Stability against breakup of charges (+3, +1, −3, −1) of masses (∞, 3, 1.5, 1) in a plane

Four point charges move in a continuous plane, with H = Σ pᵢ²/2mᵢ + Σᵢ<ⱼ qᵢqⱼ/rᵢⱼ and ħ = 1. Particles 1 to 4 have charges +3, +1, −3, −1 and masses ∞, 3, 1.5, 1. E is the bottom of the spectrum. Labels such as 13 name groups of particles. Is there a bound state, and by how much?

All bounds are rounded outwards (lower ones down, upper ones up). Percentages come from the printed numbers and, except the first trial function's, are rounded down.

By the HVZ theorem the continuum starts at the lowest breakup into two fragments. A trial energy proves binding only against lower bounds on those. A fragment with no attraction counts as 0, and a pair with attraction −g/r and ν = 1/mᵢ + 1/mⱼ has −2g²/ν. Triples are bounded below by a verified local energy (Barta) or by their pairs. Upper bounds come from Gaussians or from their own breakups. Rounded outwards:
13: g = 9, ν = 2/3, energy −243
14: g = 3, ν = 1, energy −18
23: g = 3, ν = 1, energy −18
24: g = 1, ν = 4/3, energy −1.5
123: [−243.4637, −243.0000], not shown to be below its pair 13
124: [−18.0284, −18.0000], not shown to be below its pair 14
134: [−243.4714, −243.0000], not shown to be below its pair 13
234: [−18.0276, −18.0000], not shown to be below its pair 23

The breakups are:
fragments | their charges | energy
13 + 24 | 0, 0 | −244.5
134 + 2 | −1, +1 | [−243.4714, −243.0000]
123 + 4 | +1, −1 | [−243.4637, −243.0000]
14 + 23 | +2, −2 | −36
234 + 1 | −3, +3 | [−18.0276, −18.0000]
124 + 3 | +3, −3 | [−18.0284, −18.0000]
12 + 34 | +4, −4 | 0
The lowest is 13 + 24.

A first trial function is exp(−Σ aᵢⱼrᵢⱼ²), with a₁₃ = 290, a₁₄ = 0.095, a₂₃ = 0.095, a₂₄ = 0.84 and the rest zero. Its kinetic energy is Σaν ≈ (290 × 2/3 + 0.095 × 1 + 0.095 × 1 + 0.84 × 4/3) ≈ 194.6. Each ⟨1/r⟩ is √(2π/Ω), where Ω is the pair's resistance in a network of conductances aᵢⱼ: Ω₁₂ = 5.546, Ω₁₃ = 0.003448, Ω₁₄ = 5.546, Ω₂₃ = 5.546, Ω₂₄ = 1.127, Ω₃₄ = 5.546. The potential energy is 3 × 1.064 − 9 × 42.69 − 3 × 1.064 − 3 × 1.064 − 2.361 + 3 × 1.064 ≈ −386.6. The total, about −192.0, is 21% short of −244.5000.

Sums of such Gaussians, with every aᵢⱼ locally optimized as a random search adds terms, under a growing cap on their widths, give in ball arithmetic the upper bounds U. Margins are relative, and rounded down.
Gaussians | U | margin below −244.5000 | seconds
1 | −192.02 | −21.5% | 0.05
3 | −240.91 | −1.47% | 0.2
8 | −244.19 | −0.127% | 0.6
20 | −244.4798 | −0.00827% | 1.4
60 | −244.4993 | −2.87×10⁻⁴% | 2.6
200 | −244.5030 | 0.00122% | 9.7

U first passes −244.5000 with 200 Gaussians. The system is bound, by at least 0.00300. A separate splitting of H into triples gives E ≥ −245.66, so the binding energy is at most 1.16.

In the last trial state (⟨1/r⟩ is rounded so as to raise the energy, and ⟨r⟩ is uncertified):
pairs | qᵢqⱼ | ⟨1/r⟩ | ⟨r⟩ | ⟨r⟩ of the pair alone
12 | +3 | 0.63048 | 4.23 | –
13 | −9 | 53.995 | 0.0370 | 0.0370
14 | −3 | 0.60004 | 4.27 | 0.167
23 | −3 | 0.63824 | 4.23 | 0.167
24 | −1 | 3.0037 | 0.665 | 0.667
34 | +3 | 0.59457 | 4.27 | –